Frustrating spins 3/2 on a pair of butterflies sharing a body site

All 7 sites have spin s = 3/2. H = Σ J Sᵢ·Sⱼ over 10 bonds:
J = 3 on 2–4, 2–5
J = 1 on 1–4, 1–5, 2–3, 3–6, 3–7
J = x on 1–2, 2–6, 2–7
As x rises from 0, bound the first point x* at which the ground state's total spin changes.

Bounds are rounded outwards (lower ones down, upper ones up), and the intercepts and slopes of the states' lines are rounded up. Percentages come from the printed bounds.

Write H = A + xB. For x ≤ 0, Lieb–Mattis applies to the sublattices {1,2,6,7} and {3,4,5}, of spins 4×3/2 = 6 and 3×3/2 = 9/2, so S = 3/2. Let E be the lowest energy with S = 3/2, and F that of the other 10 sectors. Certified diagonalization (0.3 s) gives, at x = 0:
S | multiplets | energy ≥ | slope ⟨B⟩ ≤
1/2 | 210 | −29.545 | 4.383
3/2 | 364 | −31.029 | 5.313
5/2 | 426 | −29.707 | 4.533
7/2 | 400 | −27.580 | 3.862
9/2 | 315 | −24.741 | 3.027
The 6 sectors left out have energy ≥ −21.221.

Split B into solvable pieces, with S(…) summing spins:
  S₂·S(1,6,7) ≥ −(3/2)×(9/2 + 1) = −8.25
So B ≥ −8.25. By Weyl, F ≥ −29.707 − 8.25x while E's state at x = 0 gives E ≤ −31.028 + 5.313x, so x* ≥ 1.321/13.563 ≥ 0.0973.

E and F are concave, so they lie above their chords and below their states' lines ⟨A⟩ + x⟨B⟩. The spin holds while one of E's lines is under F's chords, and has changed once one of F's lines is under E's chords. A coarse scan first finds the spin changed at x = 2, so start there.
x = 2: E ≥ −31.084 with line −25.877 − 2.603x, and F ≥ −31.318 (S = 5/2) with line −22.935 − 4.191x.
  −31.028 + 5.313x minus F's chord is −1.321 at 0 and 10.916 at 2, so x* ≥ 2×1.321/12.237 ≥ 0.21.
  −22.935 − 4.191x minus E's chord is 8.094 at 0 and −0.233 at 2, so x* ≤ 2×8.094/8.327 ≤ 1.95.
x = 1: E ≥ −29.112 with line −28.024 − 1.086x, and F ≥ −28.079 (S = 5/2) with line −26.244 − 1.833x.
  −31.028 + 5.313x minus F's chord is −1.321 at 0 and 2.364 at 1, so x* ≥ 1×1.321/3.685 ≥ 0.35.
  −22.935 − 4.191x minus E's chord is 1.986 at 1 and −0.233 at 2, so x* ≤ 1 + 1×1.986/2.219 ≤ 1.90.
x = 0.5: E ≥ −29.097 with line −29.91 + 1.63x, and F ≥ −28.045 (S = 5/2) with line −28.937 + 1.785x.
  [0, 0.5] is safe: at worst, where two of E's lines meet at 1.118/3.683, −29.415 < −28.698.
  [0.5, 1] is safe: at worst, where two of E's lines meet at 1.886/2.716, −28.778 < −28.059.
  −25.877 − 2.603x minus F's chord is −0.401 at 1 and 0.235 at 2, so x* ≥ 1 + 1×0.401/0.636 ≥ 1.63.
x = 1.8: E ≥ −30.584 with line −26.274 − 2.394x, and F ≥ −30.51 (S = 5/2) with line −23.506 − 3.89x.
  [1, 1.8] is safe: at worst, at 1.8, −30.583 < −30.510.
  −26.274 − 2.394x minus F's chord is −0.0732 at 1.8 and 0.256 at 2, so x* ≥ 1.8 + 0.2×0.0732/0.3292 ≥ 1.844.
  −23.506 − 3.89x minus E's chord is 0.076 at 1.8 and −0.202 at 2, so x* ≤ 1.8 + 0.2×0.076/0.278 ≤ 1.855.
x = 1.86: E ≥ −30.7294 with line −26.1559 − 2.4588x, and F ≥ −30.7454 (S = 5/2) with line −23.3325 − 3.9853x.
  −26.1559 − 2.4588x minus F's chord is −0.07174 at 1.8 and 0.016132 at 1.86, so x* ≥ 1.8 + 0.06×0.07174/0.087872 ≥ 1.8489.
  −23.3325 − 3.9853x minus E's chord is 0.07796 at 1.8 and −0.015758 at 1.86, so x* ≤ 1.8 + 0.06×0.07796/0.093718 ≤ 1.8500.

So 1.8489 ≤ x* ≤ 1.8500. The width is 0.059% of the lower end, and Weyl's bound reached 5.3% of that end. To first order in x, S = 1/2 would cross at (−29.545 + 31.029)/(5.313 − 4.383) ≈ 1.60. Classical spins start to cant near 0.333. Further diagonalization finds a ground state with S = 5/2 at x = 1.86 and 2; S = 7/2 at x = 3; S = 9/2 at x = 5 and 10.